Choosing moments to bound the energy of a seven-site piece of the square lattice in the attractive Hubbard model

The sites, with one orbital each, lie on a square grid:

 1   2
 3   4   5
     6   7

The eight nearest-neighbour bonds are 1–2, 3–4–5, 6–7, 1–3, 2–4, 4–6 and 5–7. The Hamiltonian is H = −Σ tᵢⱼhᵢⱼ + U Σ nᵢ↑nᵢ↓, where hᵢⱼ = Σσ (c†ᵢσ cⱼσ + h.c.) hops along a bond. The hopping tᵢⱼ is 2 on 1–2, 1–3, 5–7 and 6–7, and 1 on the other bonds, with U = −4.

E₀ is the lowest energy of this finite lattice model with five electrons. Which of 10 families of constraints raise a lower bound on it most cheaply?

Bounds are rounded outwards (lower ones down, upper ones up), and in the table of candidates, shares between 1.5% and 2% are rounded down. Unless stated otherwise, gaps and percentages come from the printed numbers.

The one-electron levels are ±3.4641, ±2.8284 and 0 (three times), so five free electrons leave an open shell, with one in the three orbitals at 0, at a total of −12.59. With the interaction, the best determinant found gives E₀ ≤ −16.4312, and a Lanczos vector of spin 1/2 over 735 determinants gives E₀ ≤ −17.0457. Their difference, 0.6145, serves as the correlation energy.

A ground state chosen with total Sᶻ = ½ makes the matrix ⟨A†B⟩ positive semidefinite for A, B in any list of operators, and has ⟨A†(Σnᵢ − 5)⟩ = ⟨A†(Sᶻ − ½)⟩ = 0, so the least ⟨H⟩ under these conditions is a lower bound. The first list has 1, cᵢσ, nᵢ, nᵢ↑nᵢ↓, cᵢ↑cᵢ↓, the spins Sᵢ and their adjoints. Operators that lead to an impossible sector are set to annihilate the state. Averaging over the eight permutations of the sites that preserve H leaves 91 unknown moments, and the bound is −20.5851, which up to rounding is the free value plus U for two pairs. No state has the optimal moments found. They make site 1 empty, single and double with probabilities p₀ = 0.518, p₁ = 0.066 and p₂ = 0.416, for which Cauchy–Schwarz limits √(⟨h₁₂⟩² + ⟨h₁₃⟩²) to √(8p₁)(√p₀ + √p₂) = 0.99, yet they have √(1.284² + 1.284²) = 1.82.

At site 4 the equations of motion are
  [c₄↑, H] = −c₂↑ − c₃↑ − c₅↑ − c₆↑ − 4n₄↓c₄↑,
  [n₄↓c₄↑, H] = −4n₄↓c₄↑ − (n₄↓c₂↑ − S⁻₄c₂↓ + c†₂↓c₄↑c₄↓) − (n₄↓c₃↑ − S⁻₄c₃↓ + c†₃↓c₄↑c₄↓) − (n₄↓c₅↑ − S⁻₄c₅↓ + c†₅↓c₄↑c₄↓) − (n₄↓c₆↑ − S⁻₄c₆↓ + c†₆↓c₄↑c₄↓).
They suggest some of these 10 candidates, each taken together with adjoints, spin-rotated images and i ↔ j:
- Hubbard operators: nᵢ↓cᵢ↑ on the 7 sites
- spin-flip hops: c†ᵢ↑cⱼ↓ on the 8 bonds
- triplet pairs: cᵢ↑cⱼ↑ on the 8 bonds
- spin-dressed electrons: Sᶻᵢcⱼ↑ + S⁻ᵢcⱼ↓ on the 8 bonds
- pair-dressed holes: c†ⱼ↓cᵢ↑cᵢ↓ on the 8 bonds
- spin twists: Sᵢ×Sⱼ on the 8 bonds
- spin-dressed Hubbard operators: Sᶻᵢ(nⱼ↓ − ½)cⱼ↑ + S⁻ᵢ(nⱼ↑ − ½)cⱼ↓ on the 8 bonds
- distant charge dressings: nᵢcₖ↑ on the 8 pairs i, k two bonds apart
- three-site operators: the spin-½ parts of c†cc, one factor per site, on the 12 connected triples
- four-site density matrices: ρ ⪰ 0 on the 14 connected sets of four

Each round tries every candidate left. The table gives the share of the remaining gap that it closes, and in brackets the moments that it adds. Of those that close at least 2% and a third of the round's largest share, the best per added moment is kept. A row ends when its family is kept, and too large means over 3500 moments. We stop after six rounds. Figures for sets whose bounds aren't printed use unrounded values.

candidate | round 1 | round 2 | round 3 | round 4 | round 5 | round 6
Hubbard operators | 74% (36)
spin-flip hops | 40% (81) | 1% (73) | 5% (66) | 6% (61) | 8% (26) | 8% (21)
triplet pairs | 0% (33) | 0% (29) | 0% (29) | 0.4% (24) | 31% (8)
spin-dressed electrons | 41% (96) | 12% (116) | 10% (183) | 18% (218) | 58% (180) | 59% (180)
pair-dressed holes | 0% (81) | 22% (105) | 23% (158)
spin twists | 0% (26) | 0% (26) | 0.3% (26) | 1% (26) | 1% (17) | 0.5% (17)
spin-dressed Hubbard operators | 4% (110) | 1.6% (116) | 1% (195) | 4% (260) | 22% (419) | 21% (419)
distant charge dressings | 0% (81) | 32% (91)
three-site operators | 4% (586) | 25% (700) | 27% (881) | 55% (930)
four-site density matrices | too large | too large | too large | too large | too large | too large

round | added | moments | largest block | seconds for the kept set | E₀ ≥ | gap/correlation energy
1 | Hubbard operators | 127 | 8 | 0.07 | −17.9805 | 152%
2 | distant charge dressings | 218 | 11 | 0.1 | −17.6770 | 103%
3 | pair-dressed holes | 376 | 15 | 0.2 | −17.5332 | 79%
4 | three-site operators | 1306 | 33 | 7.0 | −17.2661 | 36%
5 | triplet pairs | 1314 | 33 | 6.4 | −17.1987 | 25%
6 | spin-dressed electrons | 1494 | 37 | 9.7 | −17.1088 | 10%

The distant charge dressings work together with the Hubbard operators: they raise the bound by under 0.001 in round 1, but by 0.3035 in round 2. Once the Hubbard operators are in, the gain from spin-dressed electrons falls from 1.436 to 0.116. Leaving one family out of the final set multiplies its gap by 7.1 (Hubbard operators), 1.87 (distant charge dressings), 3.5 (pair-dressed holes), 4.5 (three-site operators), 1.47 (triplet pairs) and 2.4 (spin-dressed electrons).

Here are some uncertified moments of the optima found, beside the symmetry-averaged trial state's. Spin correlations are left out where the energy needn't fix them yet.

moment | round 1 | round 2 | round 6 | trial state
⟨n₁⟩ | 0.895 | 0.895 | 0.995 | 1.106
⟨n₂⟩ | 0.653 | 0.671 | 0.582 | 0.432
⟨n₄⟩ | 0.597 | 0.524 | 0.682 | 1.059
⟨n₁↑n₁↓⟩ | 0.286 | 0.279 | 0.316 | 0.362
⟨n₂↑n₂↓⟩ | 0.219 | 0.215 | 0.146 | 0.091
⟨n₄↑n₄↓⟩ | 0.167 | 0.149 | 0.166 | 0.250
⟨h₁₂⟩ | 1.157 | 1.147 | 1.166 | 1.146
⟨h₂₄⟩ | 0.565 | 0.559 | 0.562 | 0.630
⟨S₁·S₂⟩ | – | – | −0.095 | −0.096
⟨S₂·S₄⟩ | – | – | −0.021 | −0.021

With the multipliers checked in interval arithmetic, the families kept give −17.1088 ≤ E₀ ≤ −17.0457. For other values of U, here is the bracket with the first list and Hubbard operators, and the share of it that one more family closes. Families that would need 1800 moments or more in the original model are left out.

U | −8 | −2 | 1 | 2 | 4 | 8 | 16
E₀ ≤ | −23.063 | −14.580 | −11.770 | −11.071 | −9.976 | −8.636 | −7.477
E₀ ≥ | −24.838 | −14.918 | −11.854 | −11.355 | −10.709 | −9.952 | −9.233
spin-flip hops | 3% | 0% | 0% | 0% | 0% | 0% | 0%
triplet pairs | 0% | 0% | 0% | 0% | 0% | 0% | 0%
spin-dressed electrons | 14% | 15% | 29% | 39% | 48% | 53% | 52%
pair-dressed holes | 24% | 24% | 21% | 19% | 15% | 10% | 6%
spin twists | 0% | 0% | 0% | 0% | 0% | 0% | 0%
spin-dressed Hubbard operators | 4% | 0.4% | 1% | 3% | 10% | 16% | 23%
distant charge dressings | 21% | 43% | 38% | 30% | 20% | 17% | 11%
three-site operators | 14% | 26% | 17% | 27% | 29% | 26% | 17%